Bottom of the lowest band, from local energies, in a body-centred orthorhombic lattice with space group Imm2

A particle in the infinite continuum has H = −∇² + V, where

V = 4 C₁ − 4 C₂ − 5 C₃
C₁ = cos x cos y
C₂ = cos x cos z
C₃ = cos y sin z

The coordinates are the phases bᵢ·r of the conventional cell's reciprocal basis, so ∇² = ∂x² + 1.5∂y² + 2∂z², with energies in units of ħ²b₁²/2m. Reciprocal vectors G = (h, j, l) have integer entries with h + j + l even, and |G|² = h² + 1.5j² + 2l². Bound the least energy E₀, which is measured from V's mean.

Bounds are rounded outwards (lower ones down, upper ones up). Percentages come from the printed numbers.

Term by term V ≥ −(4×1 + 4×1 + 5×1) = −13, and subdividing the cell proves V ≥ v = −10.5. To improve on E₀ ≥ −10.5, write H = (∇ + ∇S)†·(∇ + ∇S) + ε, with S real and periodic. Here ε = V + ∇²S − |∇S|² is the local energy of exp(−S). The first term is nonnegative and annihilates exp(−S), so min ε ≤ E₀ ≤ max ε (Barta).

Build S from C₁, C₂ and C₃. Each symmetrized wave C below has −∇²C = tC, so its coefficient in ∇Cᵢ·∇Cⱼ is that in CᵢCⱼ times (tᵢ + tⱼ − t)/2.

wave | t | size at most
C₁ | 2.5 | 1
C₂ | 3 | 1
C₃ | 3.5 | 1
C₄ = cos x sin z | 3 | 1
C₅ = cos y cos z | 3.5 | 1
C₆ = cos 2x | 4 | 1
C₇ = cos 2y | 6 | 1
C₈ = cos 2x cos y cos z | 7.5 | 1
C₉ = cos 2z | 8 | 1
C₁₀ = cos x cos 2y sin z | 9 | 1
C₁₁ = cos 2x cos 2y | 10 | 1
C₁₂ = cos x cos y sin 2z | 10.5 | 1
C₁₃ = cos 2x cos 2z | 12 | 1
C₁₄ = cos 2y cos 2z | 14 | 1

C₁² = 1/4 + (1/4) C₆ + (1/4) C₇ + (1/4) C₁₁, so |∇C₁|² = 5/8 + (1/8) C₆ − (1/8) C₇ − (5/8) C₁₁
C₁C₂ = (1/2) C₅ + (1/2) C₈, so ∇C₁·∇C₂ = (1/2) C₅ − (1/2) C₈
C₁C₃ = (1/2) C₄ + (1/2) C₁₀, so ∇C₁·∇C₃ = (3/4) C₄ − (3/4) C₁₀
C₂² = 1/4 + (1/4) C₆ + (1/4) C₉ + (1/4) C₁₃, so |∇C₂|² = 3/4 + (1/4) C₆ − (1/4) C₉ − (3/4) C₁₃
C₂C₃ = (1/2) C₁₂, so ∇C₂·∇C₃ = −C₁₂
C₃² = 1/4 + (1/4) C₇ − (1/4) C₉ − (1/4) C₁₄, so |∇C₃|² = 7/8 + (1/8) C₇ + (1/8) C₉ + (7/8) C₁₄

For S = s₁C₁ + s₂C₂ + s₃C₃, ε has mean −0.625 s₁² − 0.75 s₂² − 0.875 s₃², and its terms include C₁ times 4 − 2.5 s₁, C₂ times −4 − 3 s₂ and C₃ times −5 − 3.5 s₃.

The coefficients 1.6, −4/3 and −10/7 would make ∇²S cancel V. Tuned for a term-by-term estimate, S = −0.48 C₂ − 0.68 C₃ gives
ε = −0.5774 + 4 C₁ − 2.56 C₂ − 2.62 C₃ − 0.0576 C₆ − 0.0578 C₇ − 0.0002 C₉ + 0.6528 C₁₂ + 0.1728 C₁₃ − 0.4046 C₁₄.
The waves add up to at most 10.526 in size, so E₀ ≥ −11.11, which is no better than v.

Tuned for the true minimum, S = 0.69 C₁ − 0.61 C₂ − 0.78 C₃ gives
ε = −1.1089875 + 2.275 C₁ − 2.17 C₂ − 2.27 C₃ + 0.8073 C₄ + 0.4209 C₅ − 0.1525375 C₆ − 0.0165375 C₇ − 0.4209 C₈ + 0.016975 C₉ − 0.8073 C₁₀ + 0.2975625 C₁₁ + 0.9516 C₁₂ + 0.279075 C₁₃ − 0.53235 C₁₄.
At (0, π, 0), ε ≈ −5.66, and subdivision proves −5.70 ≤ ε ≤ 5.5 everywhere.

Since min ε is concave in S, it can be maximized numerically, and then proved by subdivision. The listed waves join S in order of their terms' sizes in the last ε above. The shortfall is measured from the upper end of −4.291 ≤ E₀ ≤ −4.290, which Ritz's method and a Schur complement give in 681 fully symmetric functions (the ground state is positive, so it has that symmetry).

waves in S | rounded coefficients of C₁, C₂, C₃ | E₀ ≥ | relative shortfall | time
C₁, C₂ and C₃ | 0.70, −0.60, −0.77 | −5.70 | 33% | 55 ms
+ C₄, C₁₂ | 0.91, −0.59, −0.56 | −5.27 | 23% | 0.1 s
+ C₅, C₁₀, C₁₄ | 0.93, −0.77, −0.90 | −4.78 | 11% | 0.9 s
+ C₆, C₇, C₈, C₉, C₁₁, C₁₃ | 1.2, −0.74, −0.74 | −4.61 | 7.5% | 4.2 s
+ 14 more from the previous row's ε | 1.3, −0.83, −0.82 | −4.48 | 4.4% | 0.98 s

Add one wave to C₁, C₂ and C₃ and optimize again, for six of the eleven others. C₄ with a rounded coefficient of 0.21 gives E₀ ≥ −5.29 (removing 29% of the shortfall), C₈ with 0.048 gives −5.65 (3.5%), C₁₀ with −0.095 gives −5.29 (29%) and C₁₄ with −0.049 gives −5.44 (18%). C₅ and C₁₂ each remove little or nothing.

Second-order perturbation theory gives −4²×(1/4)/2.5 − 4²×(1/4)/3 − 5²×(1/4)/3.5 ≈ −4.719, which is provably too low, by about 10% of |E₀|.